Three electrons on a ring with two barriers

Three electrons (ħ = m = 1) move in the continuum on a ring of circumference 12, with −6 ≤ x ≤ 6, in the potential v(x) = χ[−1.5, −0.5] + 2χ[0.5, 1.5], where χ is 1 on its interval and 0 elsewhere. They have the softened Coulomb repulsion w(r) = 0.5/√(r² + 0.0625) along the chord r = (12/π)|sin(πΔx/12)|. E is the lowest doublet without flux. What does a flux Φ of half a quantum do?

Bounds, including those on w and one-electron levels, are rounded outwards (lower ones down, upper ones up). Gaps come from the printed numbers.

The lowest one-electron levels are:
Φ | orbital | free wavenumber | energy to first order in v | certified at least
0 | 1 | 0 | 0 + 0.250 | 0.046
0 | 2, 3 | ±(1/6)π | 0.137 + 0.250 ± 0.138 | 0.188, 0.401
0 | 4, 5 | ±(1/3)π | 0.548 + 0.250 ± 0.119 | 0.724, 0.866
½ | 1, 2 | ±(1/12)π | 0.034 + 0.250 ± 0.218 | 0.047, 0.183
½ | 3, 4 | ±(1/4)π | 0.308 + 0.250 ± 0.075 | 0.419, 0.659
Dropping w gives E ≥ 2 × 0.046 + 0.188 = 0.280, and w ≥ w(12/π) ≥ 0.130 for each of three pairs raises that to 0.670.

A preliminary trial state gives E ≤ 1.12. Bazley's inequality w ≥ P[P(w + c)⁻¹P]⁻¹P − c holds for any projection P and shift c > 0. If P keeps the orbital products with energy under the cutoff 1.12 + 3c, all others stay at or above 1.12, and a finite matrix gives the bound. Projected singly, the pairs in the orbitals (1,1,2), even or odd under exchange, would trade means for harmonic means:
pair | number | ⟨w⟩ | 1/⟨1/(w + 0.2)⟩ − 0.2
(1,1) even | 1 | 0.472 | 0.312
(1,2) odd | 1.5 | 0.375 − 0.192 ≈ 0.183 | 0.172
(1,2) even | 0.5 | 0.375 + 0.192 ≈ 0.567 | 0.380
First order is about 0.280 + 0.472 + 1.5 × 0.183 + 0.5 × 0.567 ≈ 1.310. The cutoff 1.72 keeps 35 doublets and gives 1.080. The best trial state's main configurations in the first eight orbitals have these uncertified weights.
orbitals | energy | in that matrix's lowest state | in the best trial state
(1,1,2) | 2 × 0.046 + 0.188 = 0.280 | 0.8291 | 0.7641
(1,2,3) | 0.046 + 0.188 + 0.401 = 0.635 | 0.0946 | 0.1110
(2,3,3) | 0.188 + 2 × 0.401 = 0.990 | 0.0274 | 0.0427
(1,1,4) | 2 × 0.046 + 0.724 = 0.816 | 0.0238 | 0.0316
(1,3,4) | 0.046 + 0.401 + 0.724 = 1.171 | 0.0067 | 0.0120
(1,2,5) | 0.046 + 0.188 + 0.866 = 1.100 | 0.0057 | 0.0098
(2,2,4) | 2 × 0.188 + 0.724 = 1.100 | 0.0028 | 0.0046
all others | – | 0.0099 | 0.0242

Rayleigh–Ritz gives upper bounds, and gaps are relative to w's effect, 0.834.
c | cutoff | states | lower | upper | gap | time
0.2 | 1.72 | 35 | 1.080 | 1.129 | 5.9% | 50 ms
0.7 | 3.22 | 113 | 1.101 | 1.118 | 2.0% | 60 ms
1.5 | 5.62 | 301 | 1.1091 | 1.1153 | 0.74% | 0.11 s
3 | 10.12 | 791 | 1.1122 | 1.1144 | 0.26% | 0.45 s
At the fixed cutoff 5.62, c = 0.075 gives 1.0992, c = 0.75 gives 1.1063, c = 1.5 gives 1.1091 and c = 1.65 gives only the omitted states' 5.62 − 3 × 1.65 = 0.67. Altogether 1.1122 ≤ E ≤ 1.1144.

The same method encloses the other states.
state | bound without w | main orbitals and weight | lower | upper | minus E
lowest quartet at Φ = 0 | 0.635 | (1,2,3), 98% | 1.214652 | 1.214734 | [0.100252, 0.102534]
lowest doublet at Φ = ½ | 0.277 | (1,1,2), 76% | 1.1068 | 1.1090 | [−0.0076, −0.0032]
lowest quartet at Φ = ½ | 0.649 | (1,2,3), 98% | 1.231687 | 1.231762 | [0.117287, 0.119562]
The flux lowers the ground state by between 0.0032 and 0.0076. The ground state is a doublet at both fluxes.

Other repulsions give:
w | ground state at Φ = 0 | at Φ = ½ | shift
0.05/√(r² + 0.0625) | doublet [0.38161, 0.38174] | doublet [0.37838, 0.37866] | [−0.00336, −0.00295]
0.125/√(r² + 0.0625) | doublet [0.5228, 0.5240] | doublet [0.5193, 0.5206] | [−0.0047, −0.0022]
0.25/√(r² + 0.0625) | doublet [0.7376, 0.7405] | doublet [0.7337, 0.7365] | [−0.0068, −0.0011]
0.75/√(r² + 0.0625) | doublet [1.4366, 1.4404] | doublet [1.4299, 1.4336] | [−0.0105, −0.0030]